Ground-state bootstrap of two coupled Kerr oscillators with two-photon driving

Bosonic modes a and b have, with no cut-off on the number of quanta,
  H = a†²a² + a†a − 0.5(a†² + a²) + 2b†²b² + b†b − (b†² + b²) − 2(a†²b + b†a²).
Bound its lowest eigenvalue E₀ on both sides.

Bounds, including derived ones, are rounded outwards (lower ones down, upper ones up). Widths and growth factors come from the printed numbers, and keep two significant digits.

Means are taken in a ground state, averaged over a → −a and complex conjugation, so they are real. The equations of motion are
  [a, H] = 2a†a² − 4a†b − a† + a
  [b, H] = 4b†b² − 2a² − 2b† + b
Stationarity, ⟨[O, H]⟩ = 0, gives
  O = b: 4⟨b†b²⟩ − 2⟨a²⟩ − ⟨b⟩ = 0
  O = a²: 4⟨a†a³⟩ − 8⟨a†ab⟩ + 4⟨a²⟩ − 2⟨a†a⟩ − 4⟨b⟩ − 1 = 0
  O = b²: 8⟨b†b³⟩ − 4⟨a²b⟩ + 6⟨b²⟩ − 4⟨b†b⟩ − 2 = 0
  O = b†a²: 4⟨a†b†a³⟩ − 4⟨b†²a²b⟩ + 2⟨a†²a²⟩ − 8⟨a†b†ab⟩ + 2⟨a²b⟩ + 3⟨b†a²⟩ − 2⟨a†ab⟩ − 4⟨b†b⟩ − ⟨b⟩ = 0
No operator lowers the ground energy, so ⟨O†[H, O]⟩ ≥ 0:
  O = a: −2⟨a†²a²⟩ + 4⟨b†a²⟩ + ⟨a²⟩ − ⟨a†a⟩ ≥ 0
  O = a†: 2⟨a†²a²⟩ − 4⟨b†a²⟩ − ⟨a²⟩ + 5⟨a†a⟩ + 1 ≥ 0
  O = b: −4⟨b†²b²⟩ + 2⟨b†a²⟩ + 2⟨b²⟩ − ⟨b†b⟩ ≥ 0
  O = b†: 4⟨b†²b²⟩ − 2⟨b†a²⟩ − 2⟨b²⟩ + 9⟨b†b⟩ + 1 ≥ 0
  O = a†a: 8⟨b†a²⟩ + 2⟨a²⟩ ≥ 0
  O = a†b: 2⟨a†²b†a²b⟩ − 4⟨a†b†²ab²⟩ + 2⟨a†b†a³⟩ − 4⟨b†²a²b⟩ − ⟨b†a²b⟩ + 2⟨a†ab²⟩ + 4⟨a†b†ab⟩ − 4⟨b†²b²⟩ + 2⟨b†a²⟩ + 2⟨b²⟩ ≥ 0

For a short certificate, H equals −5.4 + Σ v†Gv, where the positive pivots of G's Gaussian elimination show that it is a sum of squares:
  v = (b², a², b†b, b, b†, 1), G = [0.81, 0, 0, −0.03, 0, −0.968; 0, 1, 0, −2, 0, −0.094; 0, 0, 1.19, 0.196, −0.166, −2.13; −0.03, −2, 0.196, 4.0397, −0.032, −0.13; 0, 0, −0.166, −0.032, 0.0303, 0.296; −0.968, −0.094, −2.13, −0.13, 0.296, 5.1487], pivots ≈ 0.81, 1.0, 1.2, 0.0063, 0.0037, 0.17
    v†Gv = a†²a² + 2b†²b² − 2(a†²b + b†a²) − 0.094(a†² + a²) − (b†² + b²) + b†b + 5.179
  v = (a, a†), G = [0.779, −0.406; −0.406, 0.221], pivots ≈ 0.78, 0.0094
    v†Gv = −0.406(a†² + a²) + a†a + 0.221
So E₀ ≥ −5.4.

By themselves, squares O†O with O above degree 2 add nothing, since their leading terms can't cancel. They count in the rows that impose both ⟨O†O⟩ ≥ 0 and ⟨O†[H, O]⟩ ≥ 0. The table has the least and greatest ⟨H⟩ that the constraints allow, for all O up to a degree, from exactly checked semidefinite duals. The width between them is relative to 0.399, the best upper bound's gain over the best coherent state, whose energy is about −3.125.

constraints | free moments | lower | upper | width | seconds
squares only | 21 | −4.001 | none | — | 0.02
both, degree 2 | 31 | −4.001 | 0.209 | 11 | 0.08
both, degree 3 | 69 | −3.540 | −0.441 | 7.8 | 0.5
both, degree 4 | 127 | −3.5235104 | −3.436 | 0.22 | 5
both, degree 5 | 209 | −3.523509259 | −3.52350905 | 5.2×10⁻⁷ | 71

A trial state with 30 oscillator states a mode gives E₀ ≤ −3.523509258. With constraints left out at degree 4, each bound's distance from the opposite end of the best interval, [−3.523509259, −3.523509258], grows by the factor in brackets:

restriction | lower | upper
O above degree 2 only annihilates | −3.689 (×1.4×10⁵) | −0.487 (×35)
O above degree 2 has at most one creation operator | −3.52373 (×190) | −2.010 (×17)
no O above degree 2 mixes modes | −3.560 (×32000) | −0.442 (×35)
⟨O†[H, O]⟩ ≥ 0 only to degree 3, stationarity kept | −3.5235131 (×3.4) | −3.325 (×2.3)
⟨O†O⟩ only to degree 3 | −3.5277 (×3700) | −0.606 (×33)

With ⟨H⟩ at most the trial state's energy, the constraints bound other means, beside uncertified values.

mean of | certified at degree 4 | an optimum with squares only
a†a | [2.18991, 2.18994] | 1.93
b†b | [1.40454, 1.40456] | 1.47
a†²a² | [5.28608, 5.28612] | 5.62
a†² + a² | [4.57131, 4.57134] | 4.42
a†b†ab | [2.90357, 2.90361] | 2.79

The best coherent state, rounded to a = 1.5 and b = 1.1, gives E₀ ≤ −3.119. The ratio ⟨a†²a²⟩/⟨a†a⟩² is in [1.1022, 1.1023], so the quanta are bunched. The variance of i(a† − a) is in [0.8084, 0.8086], below the vacuum's 1. The covariance of a†a and b†b is negative, in [−0.17234, −0.17220].